The ¹N terms of f⁸ with a reversed quadrupole force: a test of Hund's first rule by pair counting

Eight electrons occupy the 14 states of one l = 3 shell, without spin–orbit coupling. They interact with the Slater–Condon parameters F₂ = −5, F₄ = 9 and F₆ = 1 (F₂ = F²/225, F₄ = F⁴/1089, F₆ = F⁶/7361.64, and F⁰ is dropped). Bound E, the lowest of the two ¹N terms, and compare it with the term that Hund's rules pick.

Bounds are rounded outwards (lower ones down, upper ones up). Gaps and percentages come from the printed numbers.

H = Σ V_λ n_λ, where n_λ counts the pairs of orbital angular momentum λ, and the V_λ for λ = 0, 1, … are
¹S: 60 F₂ + 198 F₄ + 1716 F₆ = 3198
³P: 45 F₂ + 33 F₄ − 1287 F₆ = −1215
¹D: 19 F₂ − 99 F₄ + 715 F₆ = −271
³F: −10 F₂ − 33 F₄ − 286 F₆ = −533
¹G: −30 F₂ + 97 F₄ + 78 F₆ = 1101
³H: −25 F₂ − 51 F₄ − 13 F₆ = −347
¹I: 25 F₂ + 9 F₄ + F₆ = −43
Hund's term ⁷F occurs once and contains the determinant with m = 3, …, −3 up and m = 3 down. That has n₀ = 1/7, n₁ = 24/7, n₂ = 5/7, n₃ = 8, n₄ = 9/7, n₅ = 88/7 and n₆ = 13/7, so E(⁷F) = −11193.

Minimizing ⟨H⟩ over mean n_λ ≥ 0, under conditions that every state obeys, bounds E from below. Of the 28 pairs, spin 0 makes Y = n₁ + n₃ + n₅ = S(S + 1)/2 + 3·8·6/8 = 18 triplets. L = 10 fixes X = 2 n₁ + 6 n₂ + 12 n₃ + 20 n₄ + 30 n₅ + 42 n₆ at 110 + 8·6·12 = 686. So E ≥ −15170, at n₁ = 137/14, n₅ = 115/14 and n₆ = 10. The squares of the charge and spin multipoles of rank k ≤ 6 can't be negative: G_k = 8 + 2 Σ R_k n_λ ≥ 0 and G′_k = 24 + 2 (Σ_(λ odd) − 3 Σ_(λ even)) R_k n_λ ≥ 0, with the 6j symbol R_k = 7(−1)^λ{3 3 λ; 3 3 k}. The six holes form pairs too. In a channel of w = 2λ + 1 (singlet) or 3(2λ + 1) (triplet) states, reordering the operators counts h_λ = n_λ + w(1 − 2·8/14) ≥ 0 of them, so n₀ ≥ 1/7, n₁ ≥ 9/7, n₂ ≥ 5/7, n₃ ≥ 3, n₄ ≥ 9/7, n₅ ≥ 33/7 and n₆ ≥ 13/7. With v particles unpaired (the seniority), the quasi-spin Casimir gives n₀ = (8 − v)(8 − v)/28. The levels divide into 1 with v = 4 and 1 with v = 6, so n₀ ≤ 4/7.

Each step imposes the violated condition that raises the bound most. Only the closest runners-up are named, and bounds come from the unrounded minima.
1. G′₁ = 24 + (36 n₀ − 11 n₁ + 27 n₂ − 6 n₃ + 6 n₄ + 3 n₅ − 27 n₆)/6 is −209/6 there. Imposing G′₁ ≥ 0 gives E ≥ −12593, at n₁ = 339/56, n₂ = 209/72, n₅ = 669/56 and n₆ = 511/72. In its place, n₄ ≥ 9/7 would give −12823, G₆ (which was −6.8) would give −12971 and G₃ (which was −6.7) would give −13930.
2. Imposing n₄ ≥ 9/7 gives E ≥ −10943, at n₁ = 339/56, n₂ ≈ 2.12, n₄ = 9/7, n₅ = 669/56 and n₆ = 475/72. In its place, G₃ (which was −6.7) would give −11353, n₃ ≥ 3 would give −11477 and G′₃ (which was −4.0) would give −11849.
3. G₃ = 8 − (6 n₀ + 3 n₁ − n₂ − 3 n₃ − n₄ + 3 n₅ − n₆)/3 is −6.67 there. Imposing G₃ ≥ 0 gives E ≥ −9703, at n₁ = 219/56, n₂ ≈ 2.12, n₃ = 10/3, n₄ = 9/7, n₅ ≈ 10.76 and n₆ = 475/72. In its place, n₃ ≥ 3 would give −9827.
4. Imposing n₀ ≥ 1/7 gives E ≥ −9140, at n₀ = 1/7, n₁ = 213/56, n₂ ≈ 1.95, n₃ = 7/2, n₄ = 9/7, n₅ = 599/56 and n₆ ≈ 6.62.
Now all 19 hold. The linear program's multipliers give a certificate, in which no term after the first is negative in this sector. Using Σ n_λ = 28,
H = −27418/3 + 74 G′₁ + (3850/3) h₄ + 186 G₃ + 3941 h₀ − 128 (Y − 18) + (149/6) (X − 686) ≥ −27418/3.

The best ¹N vector in 5 determinants, with n_λ ≈ 0.18, 2.37, 1.46, 5.00, 2.62, 10.63, 5.74, gives E ≤ −6414. Its excess of 2726 over −9140 comes from the certificate's terms (multiplier times value in the unrounded state), led by (3850/3)·1.34 for h₄ (63%), 186·2.92 for G₃ (20%), 74·4.40 for G′₁ (12%) and 3941·0.0357 for h₀ (5%). The linear program (3 ms) leaves a gap of 57% of 4779, that vector's distance to ⁷F. For O cubic in the fermion operators, O†O + OO† ≥ 0 has no three-body part. These T1 and T2 conditions (80 ms) raise the bound to −6992 (gap 12%).
So 4201 ≤ E − E(⁷F) ≤ 4779, with the lower bound from the run with T1 and T2, whose own certificate isn't printed. The ¹N terms obey Hund's first rule, as is proved from step 2 on.

Lower and upper bounds on the lowest term of each of these types, measured from ⁷F:
term | how many | linear program | + T1, T2 | at most
¹F | 4 | −274 | 1057 | 2983
¹G | 8 | −163 | 1287 | 2190
¹H | 4 | 67 | 1579 | 3379
¹I | 7 | 365 | 1933 | 2863
¹K | 3 | 712 | 2359 | 3942
¹L | 4 | 1110 | 2902 | 3677
¹M | 2 | 1557 | 3515 | 5427
¹N | 2 | 2053 | 4201 | 4779
¹Q | 1 | 3371 | 5825 | 5827